Raising a lower bound with cutting planes, one fixed square at a time: one C–N π bond and one C–N σ bond of carbodiimide with its N1–C and C–N3 bonds stretched to 1.60 Å

Carbodiimide (CH₂N₂, SMILES N=C=N, with its heavy atoms numbered from the left), with its N1–C and C–N3 bonds stretched from 1.20 to 1.60 Å. We keep 4 electrons in 4 localized RHF/6-31G* orbitals, and freeze the other 18. Filled in the mean field: 1 = σ(N1–C), 2 = π(C–N3). Empty: 3 = π*(C–N3), 4 = σ*(N1–C).

Let a_p and b_p remove an up and a down electron from orbital p, and E_pq = a_p†a_q + b_p†b_q. Then H = Σ h_pq E_pq + ½ Σ (pq|rs) (E_pq E_rs − δ_qr E_ps) is defined by these rounded integrals, with h_pq = h_qp and (pq|rs) = (qp|rs) = (rs|pq). Any others are set to zero. That can drop small repulsion integrals, apart from their mean field, which we add to h. With that and the rounding, this H is only a model of the active space. Energies are in millihartree.
h11 = −2013, h22 = −1493, h33 = −1454, h44 = −1204, h12 = 19, h13 = 6, h14 = 130, h23 = −93, h24 = 3, h34 = 28
(11|11) = 654, (11|22) = 280, (11|33) = 446, (11|44) = 611, (22|22) = 517, (22|33) = 413, (22|44) = 260, (33|33) = 505, (33|44) = 414, (44|44) = 663
(12|12) = 9, (13|13) = 38, (14|14) = 160, (23|23) = 120, (24|24) = 6, (34|34) = 26
(11|12) = −9, (11|13) = −4, (11|14) = −29, (11|23) = 101, (11|24) = −15, (11|34) = 24, (22|12) = 5, (22|13) = −2, (22|14) = −53, (22|23) = −92, (22|24) = 17, (22|34) = −6, (33|12) = −3, (33|13) = −13, (33|14) = −85, (33|23) = 50, (33|24) = 5, (33|34) = 15, (44|12) = −12, (44|13) = −2, (44|14) = 60, (44|23) = 87, (44|24) = −18, (44|34) = 26
(12|13) = 16, (12|14) = −10, (12|23) = −3, (12|24) = −4, (12|34) = −13, (13|23) = −4, (13|24) = −11, (13|34) = −26, (14|23) = −28, (14|24) = −5, (14|34) = 8, (23|24) = −11, (23|34) = 12, (24|34) = 7

E₀ is the lowest energy of this finite-basis H for 4 electrons with total spin 0. ⟨H⟩ is linear in the moments γ_pq = ⟨E_pq⟩ and Γ(pq|rs) = ⟨E_pq E_rs⟩ − δ_qr γ_ps, the spin-free one- and two-electron reduced density matrices (RDMs). As H is real, we can take the state to be real, with γ_pq = γ_qp and Γ(pq|rs) = Γ(rs|pq) = Γ(qp|sr). Minimizing ⟨H⟩ over all values of the moments that meet a chosen set of necessary conditions is a semidefinite program, and gives a lower bound (the variational 2-RDM method, or bootstrap).

Our operators are the excitations E_pq, the triplet excitations M_pq = √6 b_p†a_q, the singlet pairs S_pq = b_q a_p + b_p a_q, the triplet pairs T_pq = √6 a_q a_p, the hole pairs S† and T†, and c_p = √2 a_p and c†. The square roots only clear fractions. Averaging a state over all directions of its spin leaves γ and Γ unchanged, so we always do so, for trial states too. Then γ and Γ determine the averages of our operators' products, through ⟨a_p†a_q⟩ = γ_pq/2, ⟨a_p†b_r†b_s a_q⟩ = [2Γ(pq|rs) + Γ(ps|rq)]/6 and ⟨a_p†a_r†a_s a_q⟩ = [Γ(pq|rs) − Γ(ps|rq)]/6, and the same with a and b exchanged.

The N-representability conditions that we impose are:
- Sum rules, two for the number of electrons and one for the total spin: Σ γ_pp = 4, Σ_r Γ(pq|rr) = 3γ_pq and Σ_r Γ(pr|rq) = 0.
- The square O†O has ⟨O†O⟩ ≥ 0 for every real combination O of the operators in a chosen basis, so that their moment matrix ⟨A†B⟩ is positive semidefinite. It has a block for each type of operator, and the constant 1 counts as type E. Complete blocks give the P (S, T), Q (S†, T†) and G (E, M) conditions.

For a cubic operator O, the three-body terms cancel in the anticommutator {O†, O} = O†O + OO†, which we take as its square. So ⟨{O†, O}⟩ ≥ 0 is one more condition on the same moments (Erdahl). Cubic operators in the basis get blocks of their own, with entries ⟨{A†, B}⟩. The blocks Ec and Ma hold the products E_pq c_r (spin 1/2) and M_pq a_r (spin 3/2), and if complete they give the T2 condition. Sc and Ta hold S_pq c_r (spin 1/2) and T_pq a_r (spin 3/2), and give T1. Not all are independent, as S_pq c_r + S_qr c_p + S_rp c_q = 0.

This H is small enough to diagonalize, so we do that first. To make a trial state, we take the main kets of the exact lowest state, and optimize and round their amplitudes. This trial state, which we don't normalize, gives an upper bound. In its kets, pq creates the singlet pair a_p†b_q† + a_q†b_p†, and pp creates a_p†b_p†.
ψ = 1000|11 22⟩ − 212|11 33⟩ − 103|22 44⟩ + 82|11 23⟩ + 30|11 34⟩ − 24|22 33⟩ + 23|33 44⟩ − 22|12 34⟩ + 15|14 22⟩ − 12|11 24⟩ − 11|23 44⟩ − 9|14 33⟩ − 5|11 44⟩ + 5|14 23⟩ + 4|22 34⟩
Its energy is U ≈ −4784.599, and its correlation energy, counted from its first ket, is 46. The orbitals hold 1.97, 1.90, 0.10 and 0.03 electrons. By the gap we mean U minus the lower bound, and by a gain or loss a rise or fall of the lower bound. We also use E₀ to judge our progress and decide when to stop.

We start with every linear and quadratic operator in the basis. The bound is then −4786.737.

Instead of enlarging the basis, we now add cutting planes: single conditions ⟨{O†, O}⟩ ≥ 0, in which O has up to 4 terms with fixed coefficients. The most violated cut on a few operators is the lowest eigenvector of their moment matrix at the minimizer. We also try 1 − θ times that matrix plus θ times the trial state's, which favours an O that nearly annihilates ψ. The eigenvectors are scaled and rounded to integers.

If the square averages to −v at the minimizer and to s in ψ, then moving the minimizer a fraction v/(v + s) of the way to ψ satisfies the cut. So its gain has the ceiling gap × v/(v + s). At each step we search the cubic operators for small sets that give a violated cut, and shortlist up to ten by cheap estimates that use ψ. We make their cuts for θ = 0, 0.5, 0.8 and 0.95, and discard any that the minimizer satisfies. We try the rest by solving again, and keep the best. Those that we show or work through are picked afterwards: the winner, and a random sample that favours cuts from the same set. Choices are made before rounding, and ties or very near ties are broken arbitrarily. Gains, losses and computed bounds follow from the rounded gaps, so a very small gain or loss shows as zero. Moments, matrix entries, weights and other diagnostics are each rounded from unrounded values, so they can disagree in the last digits, or show as zero when small. Numbers are computed in floating point unless they are called proved. Proved bounds are rounded outwards, and the windows between them come from the printed numbers, as do percentages. By the minimizer we mean the optimal moments, taken near their analytic centre if they aren't unique.

The dual solution is a certificate: it writes ⟨H⟩ as the bound plus nonnegative terms, such as weighted squares. A term's slack is its value in ψ, so the slacks add up to the gap and show where the bound, or ψ, falls short. In a tight certificate, an operator's square can therefore have a large weight only if the operator nearly annihilates ψ. A certificate's split into squares isn't unique, so squares that we quote in different places can come from different splits.

Step 1. The gap is 2.138. We try 23 cuts, and show 7.
The minimizer has Γ(12|34) = 0.037 (0.026 in ψ; coefficient −26 in ⟨H⟩, counting every term with this moment). For A = M11a4, B = M22a4, C = M21a3 and D = M23a4,
⟨{A†, A}⟩ = 3γ11 − 3Γ(11|11) − Γ(11|44) − 2Γ(14|41) = 0.0010
⟨{A†, B}⟩ = −Γ(11|22) − 2Γ(12|21) = −0.0025, ⟨{B†, B}⟩ = 3γ22 − 3Γ(22|22) − Γ(22|44) − 2Γ(24|42) = 0.0442
⟨{A†, C}⟩ = −2Γ(12|34) − Γ(14|32) = −0.057, ⟨{B†, C}⟩ = Γ(12|34) − Γ(14|32) = 0.055, ⟨{C†, C}⟩ = 3γ22 − 2Γ(11|22) + Γ(11|33) − Γ(12|21) − Γ(13|31) − 2Γ(22|33) − Γ(23|32) = 0.31
⟨{A†, D}⟩ = −Γ(11|23) − 2Γ(12|31) = 0.004, ⟨{B†, D}⟩ = −3Γ(22|23) + Γ(23|44) − Γ(24|43) = −0.474, ⟨{C†, D}⟩ = Γ(12|24) + Γ(13|34) + 2Γ(14|22) − Γ(14|33) = 0.064, ⟨{D†, D}⟩ = 3γ22 − 2Γ(22|33) − 2Γ(22|44) − Γ(23|32) − Γ(24|42) + Γ(33|44) − Γ(34|43) = 5.60
In ψ, these entries are 0.0054; −0.00663, 0.04632; −0.03866, 0.04003, 0.3167; 0.00295, −0.4625, 0.0656, 5.583.
θ | O | ⟨{O†, O}⟩ | in ψ | ceiling | gain
0 | 11A − 10B + 4C − D | −3.8 | 1.0 | 1.69 | 0.656
0.5 | 13A − 11B + 4C − D | −5.0 | 0.74 | 1.86 | 0.709
0.8 | 17A − 10B + 4C − D | −6.2 | 0.76 | 1.90 | 0.721
0.95 | 31A + 12B + 2C + D | −3.0 | 0.25 | 1.97 | 0.313
0.95 | 3 M11a4 − M21a2 | −0.049 | 0.019 | 1.54 | 0.355
0.95 | 8 M11a4 + M21a3 | −0.54 | 0.044 | 1.98 | 0.658
0.5 | 4 S12c3 − 4 S13c2 − S22c4 | −0.45 | 0.063 | 1.88 | 0.713
We keep the square of 17 M11a4 − 10 M22a4 + 4 M21a3 − M23a4. To see why M22a4 and M23a4 go together, note that (M22a4)†|11 23⟩ = −(M23a4)†|11 22⟩. These kets have amplitudes 82 and 1000 in ψ, so they cancel in the adjoint of M22a4 + 0.082 M23a4. Its square averages to 0.0080 in ψ, against 0.046 for M22a4 alone.

Step 2. The gap is 1.417. We try 15 cuts, and show 7.
Terms with most slack, taking at most one from each block: the square of E33 + 0.98 E22 − 0.94 E14 − 2.07 + … with weight 138 has 0.35; the square of S11† − 0.15 S14† + 0.1 S44† + 0.1 S22† + … with weight 171 has 0.16; the square of M11a4 − 0.59 M22a4 + 0.24 M21a3 − 0.06 M23a4 with weight 53 has 0.14.
The minimizer has γ33 = 0.1050 (0.1027 in ψ) and Γ(12|12) = 0.016 (0.011 in ψ; coefficient 9 in ⟨H⟩). For A = S22c3, B = S11c4 and C = S11c3,
⟨{A†, A}⟩ = 8 − 8γ22 − 4γ33 + 4Γ(22|22) + 4Γ(22|33) = 0.0058
⟨{A†, B}⟩ = 0, ⟨{B†, B}⟩ = 8 − 8γ11 − 4γ44 + 4Γ(11|11) + 4Γ(11|44) = 0.0091
⟨{A†, C}⟩ = 4Γ(12|12) = 0.0627, ⟨{B†, C}⟩ = −4γ34 + 4Γ(11|34) = −0.055, ⟨{C†, C}⟩ = 8 − 8γ11 − 4γ33 + 4Γ(11|11) + 4Γ(11|33) = 0.453
In ψ, these entries are 0.0113; 0, 0.0124; 0.0435, −0.052, 0.47.
θ | O | ⟨{O†, O}⟩ | in ψ | ceiling | gain
0 | 4A − 3B − C | −0.20 | 0.10 | 0.94 | 0.202
0.5 | 5A − 4B − C | −0.32 | 0.10 | 1.08 | 0.259
0.8 | 5B − 5A + C | −0.35 | 0.11 | 1.08 | 0.253
0.5 | 3 M12a3 + 3 M21a4 − 2 M21a2 | −0.15 | 0.012 | 1.31 | 0.185
0.5 | 3 M12a3 − 2 M21a2 + 2 M21a4 + M22a3 | −0.15 | 0.019 | 1.26 | 0.202
0 | 5 M21a4 + 3 M22a3 + M12a4 + M31a3 | −0.28 | 0.075 | 1.12 | 0.245
0.8 | 4 S11c4 + 4 S22c3 − S22c4 | −0.23 | 0.10 | 0.99 | 0.217
We keep the square of 5 S22c3 − 4 S11c4 − S11c3. Since S11c4 takes an electron from the nearly empty σ*(N1–C), and its adjoint puts an electron into the nearly full σ(N1–C), both nearly annihilate ψ, and its square averages to only 0.012 there.

Step 3. The gap is 1.158. We try 23 cuts, and show 7.
Slack in each block or other part of the certificate, leaving out any that rounds to zero: E 0.40, M 0.13, S 0.10, S† 0.15, T 0.03, T† 0.03, cuts 0.32.
The minimizer has γ23 = 0.118 (0.121 in ψ; coefficient −186 in ⟨H⟩) and Γ(23|33) = −0.0307 (−0.0333 in ψ; coefficient 100 in ⟨H⟩). For A = M22a3, B = M32a3 and C = M12a4,
⟨{A†, A}⟩ = 3γ22 − 3Γ(22|22) − Γ(22|33) − 2Γ(23|32) = 0.0057
⟨{A†, B}⟩ = 3γ23 − 3Γ(22|23) − 3Γ(23|33) = −0.0078, ⟨{B†, B}⟩ = 3γ33 − Γ(22|33) − 2Γ(23|32) − 3Γ(33|33) = 0.011
⟨{A†, C}⟩ = −2Γ(12|34) − Γ(14|32) = −0.047, ⟨{B†, C}⟩ = −2Γ(13|34) − Γ(14|33) = −0.017, ⟨{C†, C}⟩ = 3γ11 − 2Γ(11|22) − 2Γ(11|44) − Γ(12|21) − Γ(14|41) + Γ(22|44) − Γ(24|42) = 0.33
In ψ, these entries are 0.0062; −0.0020, 0.0105; −0.03866, −0.0114, 0.353.
θ | O | ⟨{O†, O}⟩ | in ψ | ceiling | gain
0 | 5A + 3B + C | −0.23 | 0.088 | 0.84 | 0.109
0.5 | 6A + 3B + C | −0.31 | 0.066 | 0.95 | 0.157
0.8 | 7A + 3B + C | −0.38 | 0.058 | 1.00 | 0.189
0.95 | 8A + 3B + C | −0.43 | 0.061 | 1.01 | 0.186
0.8 | 3 M11a2 + 2 M22a3 + M32a3 | −0.088 | 0.0025 | 1.13 | 0.073
0.95 | 18 M41a4 + 14 M31a4 + 3 M41a3 + 2 M32a4 | −2.6 | 0.45 | 0.99 | 0.072
0.95 | 4 S14c2 + 3 S22c3 + 3 S33c2 + S34c2 | −0.25 | 0.023 | 1.06 | 0.064
We keep the square of 7 M22a3 + 3 M32a3 + M12a4.

Step 4. The gap is 0.969. We try 22 cuts, and show 10.
Terms with most slack: the square of S22c3 − 0.8 S11c4 − 0.2 S11c3 with weight 54 has 0.22; the square of E14 − 0.34 E33 − 0.28 E22 + 0.67 + … with weight 314 has 0.15.
The minimizer has γ33 = 0.1042 (0.1027 in ψ) and Γ(22|33) = 0.0161 (0.0172 in ψ). For A = S33c2 and B = S11c2,
⟨{A†, A}⟩ = 8 − 4γ22 − 8γ33 + 4Γ(22|33) + 4Γ(33|33) = 0.00209
⟨{A†, B}⟩ = 4Γ(13|13) = −0.2153, ⟨{B†, B}⟩ = 8 − 8γ11 − 4γ22 + 4Γ(11|11) + 4Γ(11|22) = 7.50
In ψ, these entries are 0.0055; −0.179, 7.49.
θ | O | ⟨{O†, O}⟩ | in ψ | ceiling | gain
0 | 30A + B | −3.5 | 1.7 | 0.65 | 0.027
0.5 | 33A + B | −4.4 | 1.7 | 0.70 | 0.031
0.8 | 35A + B | −5.0 | 1.7 | 0.72 | 0.033
0.95 | 37A + B | −5.6 | 1.8 | 0.73 | 0.033
0 | 3 M21a4 + 2 M12a3 − 2 M21a2 | −0.054 | 0.012 | 0.79 | 0.050
0 | 4 M42a3 − 2 M32a3 − 2 M33a4 + M32a4 | −0.11 | 0.028 | 0.77 | 0.076
0.8 | 8 M42a3 − 4 M32a3 + M32a4 | −0.25 | 0.13 | 0.64 | 0.040
0.95 | 5 S22c3 + 4 S11c4 − 2 S23c4 + 2 S24c3 | −0.22 | 0.029 | 0.86 | 0.064
0 | 11 S22c3 + 9 S11c4 − 7 S23c4 − S33c1 | −1.0 | 0.31 | 0.74 | 0.059
0 | 4 S44c1 − 2 S23c1 − 2 S34c1 − S33c1 | −0.14 | 0.052 | 0.71 | 0.064
We keep the square of 4 M42a3 − 2 M32a3 − 2 M33a4 + M32a4. Since M42a3 takes an electron from the nearly empty π*(C–N3), and its adjoint takes an electron from the nearly empty σ*(N1–C), both nearly annihilate ψ, and its square averages to only 0.0034 there.

Step 5. The gap is 0.893. We try 9 cuts, and show 6.
The minimizer has Γ(11|24) = −0.020 (−0.035 in ψ; coefficient −30 in ⟨H⟩) and Γ(12|41) = 0.010 (0.018 in ψ; coefficient −20 in ⟨H⟩). For A = M21a4, B = M12a3, C = M21a2 and D = M11a4,
⟨{A†, A}⟩ = 3γ22 − 2Γ(11|22) + Γ(11|44) − Γ(12|21) − Γ(14|41) − 2Γ(22|44) − Γ(24|42) = 0.0064
⟨{A†, B}⟩ = 0, ⟨{B†, B}⟩ = 3γ11 − 2Γ(11|22) − 2Γ(11|33) − Γ(12|21) − Γ(13|31) + Γ(22|33) − Γ(23|32) = 0.0067
⟨{A†, C}⟩ = Γ(11|24) − Γ(12|41) − 3Γ(22|24) = 0.0161, ⟨{B†, C}⟩ = 3Γ(12|13) = 0.0129, ⟨{C†, C}⟩ = 3γ22 − Γ(11|22) − 2Γ(12|21) − 3Γ(22|22) = 0.0377
⟨{A†, D}⟩ = 3γ12 − 3Γ(11|12) − 2Γ(12|44) − Γ(14|42) = 0.0022, ⟨{B†, D}⟩ = Γ(12|43) − Γ(13|42) = 0.0027, ⟨{C†, D}⟩ = −2Γ(12|24) − Γ(14|22) = 0.0133, ⟨{D†, D}⟩ = 3γ11 − 3Γ(11|11) − Γ(11|44) − 2Γ(14|41) = 0.0057
In ψ, these entries are 0.008462; 0, 0.009266; 0.013812, 0.011553, 0.039266; 0.00319, 0.00356, 0.011413, 0.0054.
θ | O | ⟨{O†, O}⟩ | in ψ | ceiling | gain
0 | 4A + 3B − 3C + 2D | −0.19 | 0.011 | 0.84 | 0.083
0.8 | 3A + 2B − 2C + D | −0.085 | 0.0052 | 0.84 | 0.078
0.5 | 5 M21a4 + 4 M12a3 − 3 M21a2 | −0.19 | 0.022 | 0.80 | 0.055
0.95 | 11 M21a4 + 9 M12a3 + 6 M31a3 − M32a4 | −0.63 | 0.34 | 0.58 | 0.044
0 | 4 S22c3 + 3 S11c4 − 2 S23c4 | −0.11 | 0.043 | 0.64 | 0.049
0.5 | 5 S22c3 + 4 S11c4 − 2 S23c4 + 2 S24c3 | −0.25 | 0.029 | 0.80 | 0.055
We keep the square of 4 M21a4 + 3 M12a3 − 3 M21a2 + 2 M11a4.

Step 6. The gap is 0.810. We try 22 cuts, and show 7.
The minimizer has Γ(24|24) = 0.006 (−0.010 in ψ; coefficient 6 in ⟨H⟩) and γ44 = 0.0272 (0.0260 in ψ). For A = S44c1, B = S33c1 and C = S22c1,
⟨{A†, A}⟩ = 8 − 4γ11 − 8γ44 + 4Γ(11|44) + 4Γ(44|44) = 0.00431
⟨{A†, B}⟩ = 4Γ(34|34) = 0.01457, ⟨{B†, B}⟩ = 8 − 4γ11 − 8γ33 + 4Γ(11|33) + 4Γ(33|33) = 0.4063
⟨{A†, C}⟩ = 4Γ(24|24) = 0.0248, ⟨{B†, C}⟩ = 4Γ(23|23) = −1.5996, ⟨{C†, C}⟩ = 8 − 4γ11 − 8γ22 + 4Γ(11|22) + 4Γ(22|22) = 7.45
In ψ, these entries are 0.00447; 0.02627, 0.41547; −0.0413, −1.5965, 7.444.
θ | O | ⟨{O†, O}⟩ | in ψ | ceiling | gain
0 | 28A − 9B − 2C | −1.6 | 0.85 | 0.53 | 0.009
0.5 | 19A − 5B − C | −0.54 | 0.058 | 0.73 | 0.007
0.95 | 20A − 5B − C | −0.57 | 0.052 | 0.74 | 0.007
0.8 | 10 M11a4 + 5 M21a2 + 3 M21a3 | −0.24 | 0.015 | 0.76 | 0.021
0.8 | 14 M11a4 + 6 M21a2 + 4 M21a3 + M21a4 | −0.48 | 0.036 | 0.75 | 0.023
0.8 | 11 S22c3 + 6 S34c2 − S11c3 − S33c1 | −0.33 | 0.42 | 0.36 | 0.011
0 | 4 S24c1 + 3 S44c1 + 2 S14c3 + S23c1 | −0.10 | 0.032 | 0.61 | 0.033
We keep the square of 4 S24c1 + 3 S44c1 + 2 S14c3 + S23c1.

Step 7. The gap is 0.777. We try 19 cuts, and show 6.
Slack by part: E 0.18, M 0.05, S 0.09, S† 0.06, T 0.01, T† 0.01, cuts 0.38.
The minimizer has γ33 = 0.1043 (0.1027 in ψ) and Γ(23|24) = 0.063 (0.056 in ψ; coefficient −22 in ⟨H⟩). For A = S22c3, B = S11c3 and C = S33c4,
⟨{A†, A}⟩ = 8 − 8γ22 − 4γ33 + 4Γ(22|22) + 4Γ(22|33) = 0.01013
⟨{A†, B}⟩ = 4Γ(12|12) = 0.0445, ⟨{B†, B}⟩ = 8 − 8γ11 − 4γ33 + 4Γ(11|11) + 4Γ(11|33) = 0.46
⟨{A†, C}⟩ = −4Γ(23|24) = −0.252, ⟨{B†, C}⟩ = −4Γ(13|14) = −0.05, ⟨{C†, C}⟩ = 8 − 8γ33 − 4γ44 + 4Γ(33|33) + 4Γ(33|44) = 7.45
In ψ, these entries are 0.011283; 0.04346, 0.471; −0.2225, −0.024, 7.445.
θ | O | ⟨{O†, O}⟩ | in ψ | ceiling | gain
0 | 28A − 3B + C | −1.8 | 0.91 | 0.52 | 0.034
0.5 | 30A − 3B + C | −2.1 | 0.81 | 0.56 | 0.042
0.8 | 31A − 3B + C | −2.3 | 0.79 | 0.58 | 0.044
0.95 | 32A − 3B + C | −2.4 | 0.80 | 0.58 | 0.044
0.95 | 32 S34c1 − 4 S44c2 + 2 S11c3 − S22c1 | −2.5 | 2.0 | 0.43 | 0.017
0.8 | 23 S22c3 − 7 S24c3 − 2 S11c3 + S33c4 | −2.4 | 0.47 | 0.65 | 0.062
We keep the square of 23 S22c3 − 7 S24c3 − 2 S11c3 + S33c4. Note that (S22c3)†|11 34⟩ = −(S33c4)†|11 22⟩. These kets have amplitudes 30 and 1000 in ψ, so they cancel in the adjoint of S22c3 + 0.03 S33c4. Its square averages to 0.0046 in ψ, against 0.011 for S22c3 alone.

Step 8. The gap is 0.715. We try 18 cuts, and show 7.
The minimizer has Γ(11|34) = −0.033 (−0.028 in ψ; coefficient 48 in ⟨H⟩) and γ12 = −0.007 (−0.003 in ψ; coefficient 38 in ⟨H⟩). For A = S11c4, B = S22c3, C = S14c2 and D = S11c3,
⟨{A†, A}⟩ = 8 − 8γ11 − 4γ44 + 4Γ(11|11) + 4Γ(11|44) = 0.0124
⟨{A†, B}⟩ = 0, ⟨{B†, B}⟩ = 8 − 8γ22 − 4γ33 + 4Γ(22|22) + 4Γ(22|33) = 0.0123
⟨{A†, C}⟩ = 2γ12 − 2Γ(11|12) + 2Γ(14|42) = 0.0019, ⟨{B†, C}⟩ = −2Γ(12|43) − 2Γ(13|42) = −0.0030, ⟨{C†, C}⟩ = 4 − 2γ11 − 2γ22 − 2γ44 + Γ(11|22) + 2Γ(11|44) + 2Γ(14|41) + Γ(22|44) = 0.0068
⟨{A†, D}⟩ = −4γ34 + 4Γ(11|34) = −0.0612, ⟨{B†, D}⟩ = 4Γ(12|12) = 0.0466, ⟨{C†, D}⟩ = 2Γ(14|32) = −0.0355, ⟨{D†, D}⟩ = 8 − 8γ11 − 4γ33 + 4Γ(11|11) + 4Γ(11|33) = 0.449
In ψ, these entries are 0.01235; 0, 0.0113; 0.00176, −0.00345, 0.0064; −0.0520, 0.0435, −0.0276, 0.471.
θ | O | ⟨{O†, O}⟩ | in ψ | ceiling | gain
0 | 4A − 3B + 2C + D | −0.060 | 0.078 | 0.31 | 0.014
0.8 | 5A − 4B + 2C + D | −0.058 | 0.10 | 0.262 | 0.006
0.95 | 5A − 4B + D + C | −0.050 | 0.089 | 0.257 | 0.012
0.5 | 8 M11a4 + 7 M12a3 + 2 M21a3 − M12a4 | −0.31 | 0.072 | 0.58 | 0.072
0.5 | 22 M41a4 + 7 M32a4 + 3 M41a3 − M23a4 | −1.5 | 1.2 | 0.40 | 0.016
0.8 | 8 S11c4 + S11c3 + S12c3 − S22c4 | −0.11 | 0.15 | 0.30 | 0.012
0.5 | 12 S23c1 − 12 S44c1 + 5 S33c1 + S22c4 | −0.83 | 0.14 | 0.61 | 0.013
We keep the square of 8 M11a4 + 7 M12a3 + 2 M21a3 − M12a4.

Step 9. The gap is 0.643. We try 21 cuts, and show 6.
Terms with most slack: the square of E14 − 0.31 E22 − 0.31 E33 + 0.66 + … with weight 288 has 0.15; the square of M22a3 + 0.43 M32a3 + 0.14 M12a4 with weight 46 has 0.05.
The minimizer has Γ(33|44) = 0.013 (0.007 in ψ) and Γ(22|24) = −0.0251 (−0.0222 in ψ; coefficient 34 in ⟨H⟩). For A = M42a3, B = M41a4, C = M22a3 and D = M33a4,
⟨{A†, A}⟩ = 3γ44 + Γ(22|33) − 2Γ(22|44) − Γ(23|32) − Γ(24|42) − 2Γ(33|44) − Γ(34|43) = 0.0022
⟨{A†, B}⟩ = Γ(12|43) − Γ(13|42) = 0.0071, ⟨{B†, B}⟩ = 3γ44 − Γ(11|44) − 2Γ(14|41) − 3Γ(44|44) = 0.0171
⟨{A†, C}⟩ = 3γ24 − 3Γ(22|24) − Γ(23|34) − 2Γ(24|33) = 0.0024, ⟨{B†, C}⟩ = 0, ⟨{C†, C}⟩ = 3γ22 − 3Γ(22|22) − Γ(22|33) − 2Γ(23|32) = 0.012
⟨{A†, D}⟩ = 3Γ(24|34) = 0.0000, ⟨{B†, D}⟩ = −2Γ(13|34) − Γ(14|33) = −0.0185, ⟨{C†, D}⟩ = Γ(22|34) + 2Γ(23|42) = −0.007, ⟨{D†, D}⟩ = 3γ33 − 3Γ(33|33) − Γ(33|44) − 2Γ(34|43) = 0.037
In ψ, these entries are 0.0034; 0.0036, 0.0113; 0.0003, 0, 0.006; −0.0038, −0.0114, −0.0055, 0.038.
θ | O | ⟨{O†, O}⟩ | in ψ | ceiling | gain
0 | 3A − 2B − C − D | −0.050 | 0.041 | 0.35 | 0.029
0.8 | 5A − 3B − C − D | −0.10 | 0.078 | 0.36 | 0.030
0.95 | 8A − 4B − 2C − D | −0.21 | 0.17 | 0.36 | 0.026
0.95 | 2 M11a2 + M22a3 | −0.0075 | 0.0024 | 0.49 | 0.009
0 | 25 M42a3 − 17 M41a4 + 7 M32a3 − M23a4 | −2.7 | 3.3 | 0.289 | 0.018
0.8 | 40 M42a3 − 19 M41a4 | −1.1 | 4.0 | 0.139 | 0.002
We keep the square of 5 M42a3 − 3 M41a4 − M22a3 − M33a4.

Step 10. The gap is 0.613. We try 17 cuts, and show 7.
The minimizer has Γ(11|23) = 0.2360 (0.2393 in ψ; coefficient 202 in ⟨H⟩) and γ44 = 0.0272 (0.0260 in ψ). For A = S12c4, B = S13c4 and C = S11c3,
⟨{A†, A}⟩ = 4 − 2γ11 − 2γ22 − 2γ44 + 2Γ(11|22) + Γ(11|44) + 2Γ(12|21) + Γ(22|44) = 0.0128
⟨{A†, B}⟩ = −2γ23 + 2Γ(11|23) + 2Γ(12|31) + Γ(23|44) = −0.0074, ⟨{B†, B}⟩ = 4 − 2γ11 − 2γ33 − 2γ44 + 2Γ(11|33) + Γ(11|44) + 2Γ(13|31) + Γ(33|44) = 0.0036
⟨{A†, C}⟩ = 2Γ(12|34) = 0.0648, ⟨{B†, C}⟩ = 2γ14 − 2Γ(11|14) + 2Γ(13|34) = −0.0035, ⟨{C†, C}⟩ = 8 − 8γ11 − 4γ33 + 4Γ(11|11) + 4Γ(11|33) = 0.46
In ψ, these entries are 0.0098; −0.0036, 0.0033; 0.0525, −0.007, 0.47.
θ | O | ⟨{O†, O}⟩ | in ψ | ceiling | gain
0 | 7A + 7B − C | −0.32 | 0.12 | 0.45 | 0.022
0.5 | 8A + 8B − C | −0.42 | 0.12 | 0.48 | 0.023
0.8 | 10B + 9A − C | −0.57 | 0.14 | 0.49 | 0.022
0.5 | 3 M11a2 − M11a3 + M22a3 + M32a3 | −0.038 | 0.0051 | 0.54 | 0.016
0.8 | 2 M11a2 + M22a3 | −0.0091 | 0.0024 | 0.49 | 0.014
0 | 3 M11a2 + 2 M22a3 + M32a3 | −0.034 | 0.0025 | 0.57 | 0.016
0 | 3 S13c4 + 2 S12c4 − 2 S14c3 | −0.054 | 0.0077 | 0.54 | 0.017
We keep the square of 8 S12c4 + 8 S13c4 − S11c3.

Step 11. The gap is 0.590. We try 15 cuts, and show 6.
The minimizer has Γ(33|44) = 0.0093 (0.0067 in ψ) and Γ(34|44) = −0.0006 (−0.0010 in ψ; coefficient 52 in ⟨H⟩). For A = M42a3, B = M41a4, C = M42a4 and D = M41a3,
⟨{A†, A}⟩ = 3γ44 + Γ(22|33) − 2Γ(22|44) − Γ(23|32) − Γ(24|42) − 2Γ(33|44) − Γ(34|43) = 0.00325
⟨{A†, B}⟩ = Γ(12|43) − Γ(13|42) = 0.0050, ⟨{B†, B}⟩ = 3γ44 − Γ(11|44) − 2Γ(14|41) − 3Γ(44|44) = 0.0133
⟨{A†, C}⟩ = Γ(22|34) − Γ(23|42) − 3Γ(34|44) = −0.00146, ⟨{B†, C}⟩ = −Γ(12|44) − 2Γ(14|42) = 0.0005, ⟨{C†, C}⟩ = 3γ44 − Γ(22|44) − 2Γ(24|42) − 3Γ(44|44) = 0.0162
⟨{A†, D}⟩ = Γ(12|33) − 2Γ(12|44) − Γ(13|32) − Γ(14|42) = 0.0014, ⟨{B†, D}⟩ = Γ(11|34) − Γ(13|41) − 3Γ(34|44) = −0.041, ⟨{C†, D}⟩ = Γ(12|34) − Γ(14|32) = 0.0488, ⟨{D†, D}⟩ = 3γ44 + Γ(11|33) − 2Γ(11|44) − Γ(13|31) − Γ(14|41) − 2Γ(33|44) − Γ(34|43) = 0.345
In ψ, these entries are 0.003353; 0.003559, 0.011313; 0.0003, 0.00028, 0.01495; 0, −0.03867, 0.04003, 0.3481.
θ | O | ⟨{O†, O}⟩ | in ψ | ceiling | gain
0 | 5A − 4B + 3C − D | −0.11 | 0.058 | 0.39 | 0.018
0.5 | 6A − 5B + 3C − D | −0.15 | 0.048 | 0.45 | 0.027
0.8 | 7A − 6B + 3C − D | −0.17 | 0.054 | 0.45 | 0.030
0 | 10 M11a4 + 7 M21a2 + 4 M21a3 | −0.28 | 0.10 | 0.43 | 0.014
0.8 | 5 M21a4 + 4 M12a3 − 3 M21a2 | −0.024 | 0.022 | 0.31 | 0.004
0.5 | 4 S13c2 − 3 S12c3 + 2 S24c3 + S22c4 | −0.042 | 0.016 | 0.43 | 0.007
We keep the square of 7 M42a3 − 6 M41a4 + 3 M42a4 − M41a3.

Steps 12 to 22, showing only what we keep:
step | gap | θ | O | ⟨{O†, O}⟩ | in ψ | ceiling | gain
12 | 0.560 | 0.8 | 12 M22a4 − 7 M21a2 − 4 M21a3 + M23a4 | −0.49 | 0.090 | 0.47 | 0.048
13 | 0.512 | 0.5 | 10 M42a3 − 8 M33a4 − 5 M43a4 + 3 M32a4 | −0.28 | 0.053 | 0.43 | 0.010
14 | 0.502 | 0.5 | 11 M11a2 + 7 M22a3 + 3 M32a3 − M21a2 | −0.13 | 0.060 | 0.34 | 0.003
15 | 0.499 | 0 | 4 M11a3 − 4 M31a4 + 3 M12a3 − M12a4 | −0.058 | 0.012 | 0.41 | 0.004
16 | 0.495 | 0.5 | 5 M11a2 + 3 M12a3 − 3 M21a4 − M12a4 | −0.074 | 0.0083 | 0.45 | 0.007
17 | 0.488 | 0.8 | 7 M11a4 + 6 M11a2 + 4 M22a3 + M21a3 | −0.12 | 0.064 | 0.32 | 0.009
18 | 0.479 | 0.8 | 7 S12c4 + 7 S13c4 − 2 S11c4 − S11c3 | −0.12 | 0.077 | 0.292 | 0.010
19 | 0.469 | 0 | 9 M33a4 − 8 M31a4 + 7 M32a3 − M23a4 | −0.33 | 0.13 | 0.34 | 0.008
20 | 0.461 | 0.8 | 8 M22a3 + 3 M32a3 + M12a4 − M42a3 | −0.023 | 0.061 | 0.126 | 0.006
21 | 0.455 | 0.5 | 34 M22a4 − 14 M21a4 − 7 M21a3 + 3 M23a4 | −1.6 | 1.9 | 0.208 | 0.004
22 | 0.451 | 0 | 25 M11a4 + 17 M12a3 + 5 M21a3 − 2 M12a4 | −0.27 | 0.23 | 0.244 | 0.003

With 22 cuts, the bound is −4785.047 and the gap is 0.448. We stop here to keep the program small. These are the cuts' weights in the final certificate, and what each is now worth:
step | gain when added | weight now | loss if removed now
1 | 0.721 | 0 | 0.000
2 | 0.259 | 0 | 0.000
3 | 0.189 | 0.45 | 0.004
4 | 0.076 | 0 | 0.000
5 | 0.083 | 1.2 | 0.138
6 | 0.033 | 0 | 0.000
7 | 0.062 | 0.056 | 0.096
8 | 0.072 | 0.23 | 0.007
9 | 0.030 | 0 | 0.000
10 | 0.023 | 0.001 | 0.000
11 | 0.030 | 0.48 | 0.069
12 | 0.048 | 0.23 | 0.070
13 | 0.010 | 0 | 0.000
14 | 0.003 | 0.008 | 0.000
15 | 0.004 | 0.33 | 0.017
16 | 0.007 | 0.56 | 0.026
17 | 0.009 | 0 | 0.000
18 | 0.010 | 0.23 | 0.010
19 | 0.008 | 0.055 | 0.011
20 | 0.006 | 0.40 | 0.004
21 | 0.004 | 0.0051 | 0.004
22 | 0.003 | 0.021 | 0.003
Putting the cuts' terms into the basis instead (31 more operators), so that the solver can choose the coefficients, leaves a gap of 0.108.

For comparison, we can always take the most violated cut that we find, with θ = 0. To offset the factors √6, we divide the violations in blocks Ma and Ta by 1.5 before comparing them. That gives these cuts and gaps: 4 S12c4 − 2 S24c1 − 2 S34c1 − S11c3 → 1.679; 5 S22c3 + 2 S12c4 − S11c3 − S23c4 → 1.353; 4 S12c3 − 4 S13c2 + 2 S22c3 − S22c4 → 1.228; 8 S33c2 + 6 S14c2 − 3 S24c3 + S11c3 → 1.111; 10 S12c3 − 10 S22c3 − 2 S33c1 + S11c3 → 1.059; 8 S11c4 − 3 S23c4 − 2 S13c2 + S11c3 → 0.972; 4 S44c1 − 3 S23c1 − 3 S24c1 − S33c1 → 0.933; 4 S13c4 + 3 S11c4 + 3 S12c4 − S23c4 → 0.916; 7 S34c1 − 7 S44c1 − 3 S23c1 − S44c2 → 0.896; 5 S12c3 + 2 S11c4 − S22c4 − S33c1 → 0.865. After as many cuts, the search above had 0.590.

Completing every cubic block would leave a gap of 0.023.

The sum-of-squares certificate for the conditions that we chose, rounded to rational numbers and verified in exact arithmetic, proves E₀ ≥ −4785.048.

With the trial state, we have proved −4785.048 ≤ E₀ ≤ −4784.599, a window of 0.449, or 1.0% of ψ's correlation energy. Our earlier diagonalization gave E₀ ≈ −4784.622, so the lower bound is off by 0.426 and the upper by 0.023.